Testing the harmonic approximation for a well between two plateaus

(a) A particle on the line has H = −d²/dx² + V with V = 4 tanh⁴x − tanh³x + 8 tanh²x (ħ²/2m = 1). E₀ is its lowest energy. Let C be the estimate of E₀ from the harmonic approximation at the minimum of V. Prove or refute the claim E₀ ≥ C.
(b) As in (a), with V = 4 tanh⁴x − 2 tanh³x + 8 tanh²x.
(c) As in (a), with V = 4 tanh⁴x − 4 tanh³x + 8 tanh²x.

Bounds are rounded outwards (lower ones down, upper ones up), and in the proof C is rounded towards E₀. Gaps and percentages come from the rounded numbers as printed.

(a) Put t = tanh x ∈ (−1, 1), so that t′ = 1 − t² and V = 4t⁴ − t³ + 8t², which tends to 13 on the left and 11 on the right.

V has its least value 0 at t = 0, where its second derivative in x is 16. So C = √8 = 2√2 > 2.828.

Take ψ = φ = sech³x, so that ψ′/φ = −3t. Averaging over the normalized φ², (n + 6)⟨tⁿ⁺¹⟩ = n⟨tⁿ⁻¹⟩, so ⟨t²⟩ = 1/7, ⟨t³⟩ = 0 and ⟨t⁴⟩ = 1/21. Then
  kinetic = ⟨9t²⟩ = 9/7
  potential = ⟨4t⁴ − t³ + 8t²⟩ = 4/21 + 8/7 = 4/3
and E₀ ≤ 9/7 + 4/3 = 55/21 < 2.620. That is less than C, so the claim is false.

A valid lower bound. For real W(x), integrating ‖ψ′ + Wψ‖² by parts gives H = A†A + U, with A = d/dx + W and U = V + W′ − W². As A†A ≥ 0, E₀ ≥ inf U, and a number lies under U if the difference can be written with no negative term. With W = bt³ + at, U = −b²t⁶ + (−2ab − 3b + 4)t⁴ − t³ + (−a² − a + 3b + 8)t² + a, and inf U is largest near a = 2.52 and b = 0.381. For W = 8t³/25 + 63t/25,
  W′ = −24t⁴/25 − 39t²/25 + 63/25 and W² = 64t⁶/625 + 1008t⁴/625 + 3969t²/625
  U = −64t⁶/625 + 892t⁴/625 − t³ + 56t²/625 + 63/25
  U − 4993/2000 = (t − 1/2)²[(47/125)(t + 1/2)² + t²(1 − t)(64t/625 + 128/625) + 481t²/625] + 17t²/500 ≥ 0
so E₀ ≥ 4993/2000 > 2.496.

So 2.496 ≤ E₀ ≤ 2.620, a gap of 4.8% of the zero-point energy. Numerically (uncertified) E₀ ≈ 2.6050. On the same scale the lower bound misses it by 4.2%, and the upper by 0.58%. C ≈ 2.8284 lies above the numerical E₀ by 8.6% of that scale.

(b) Put t = tanh x ∈ (−1, 1), so that t′ = 1 − t² and V = 4t⁴ − 2t³ + 8t², which tends to 14 on the left and 10 on the right.

V has its least value 0 at t = 0, where its second derivative in x is 16. So C = √8 = 2√2 > 2.828.

Take ψ = φ = (sech x)^(8/3), so that ψ′/φ = −8t/3. Averaging over the normalized φ², (n + 16/3)⟨tⁿ⁺¹⟩ = n⟨tⁿ⁻¹⟩, so ⟨t²⟩ = 3/19, ⟨t³⟩ = 0 and ⟨t⁴⟩ = 27/475. Then
  kinetic = ⟨64t²/9⟩ = 64/57
  potential = ⟨4t⁴ − 2t³ + 8t²⟩ = 108/475 + 24/19 = 708/475
and E₀ ≤ 64/57 + 708/475 = 196/75 < 2.614. That is less than C, so the claim is false.

A valid lower bound. With W = bt + a, U = 4t⁴ − 2t³ + (−b² − b + 8)t² − 2abt + b − a², and inf U is largest near a = −0.0624 and b = 2.54. For W = 5t/2 − 1/20,
  W′ = 5/2 − 5t²/2 and W² = 25t²/4 − t/4 + 1/400
  U = 4t⁴ − 2t³ − 3t²/4 + t/4 + 999/400
  U − 73/30 = 4t⁴ − 2t³ − 3t²/4 + t/4 + 77/1200 = 4(t² − t/4 − 1/8)² + 1/600 ≥ 0
so E₀ ≥ 73/30 > 2.433.

So 2.433 ≤ E₀ ≤ 2.614, a gap of 7.0% of the zero-point energy. Numerically (uncertified) E₀ ≈ 2.5902. On the same scale the lower bound misses it by 6.1%, and the upper by 0.92%. C ≈ 2.8284 lies above the numerical E₀ by 9.2% of that scale.

(c) Put t = tanh x ∈ (−1, 1), so that t′ = 1 − t² and V = 4t⁴ − 4t³ + 8t², which tends to 16 on the left and 8 on the right.

V has its least value 0 at t = 0, where its second derivative in x is 16. So C = √8 = 2√2 > 2.828.

Take ψ = φ = e^(x/4) (sech x)^(5/2), so that ψ′/φ = 1/4 − 5t/2. Averaging over the normalized φ², (n + 5)⟨tⁿ⁺¹⟩ = n⟨tⁿ⁻¹⟩ + (1/2)⟨tⁿ⟩, so ⟨t⟩ = 1/10, ⟨t²⟩ = 7/40, ⟨t³⟩ = 23/560 and ⟨t⁴⟩ = 611/8960. Then
  kinetic = ⟨25t²/4 − 5t/4 + 1/16⟩ = 35/32 − 1/8 + 1/16 = 33/32
  potential = ⟨4t⁴ − 4t³ + 8t²⟩ = 611/2240 − 23/140 + 7/5 = 3379/2240
and E₀ ≤ 33/32 + 3379/2240 = 5689/2240 < 2.540. That is less than C, so the claim is false.

A valid lower bound. With W = kt² + bt + a, U = (4 − k²)t⁴ − (2bk + 2k + 4)t³ + (−2ak − b² − b + 8)t² + (2k − 2ab)t + b − a², and inf U is largest near a = −0.195, b = 2.54 and k = −0.403. For W = −2t²/5 + 5t/2 − 1/5,
  W′ = 4t³/5 − 5t²/2 − 4t/5 + 5/2 and W² = 4t⁴/25 − 2t³ + 641t²/100 − t + 1/25
  U = 96t⁴/25 − 6t³/5 − 91t²/100 + t/5 + 123/50
  U − 1591/675 = (t + 1/3)²[(96/25)(t − 47/96)² + 1/160] + 73t²/300 ≥ 0
so E₀ ≥ 1591/675 > 2.357.

So 2.357 ≤ E₀ ≤ 2.540, a gap of 7.2% of the zero-point energy. Numerically (uncertified) E₀ ≈ 2.5275. On the same scale the lower bound misses it by 6.7%, and the upper by 0.49%. C ≈ 2.8284 lies above the numerical E₀ by 12% of that scale.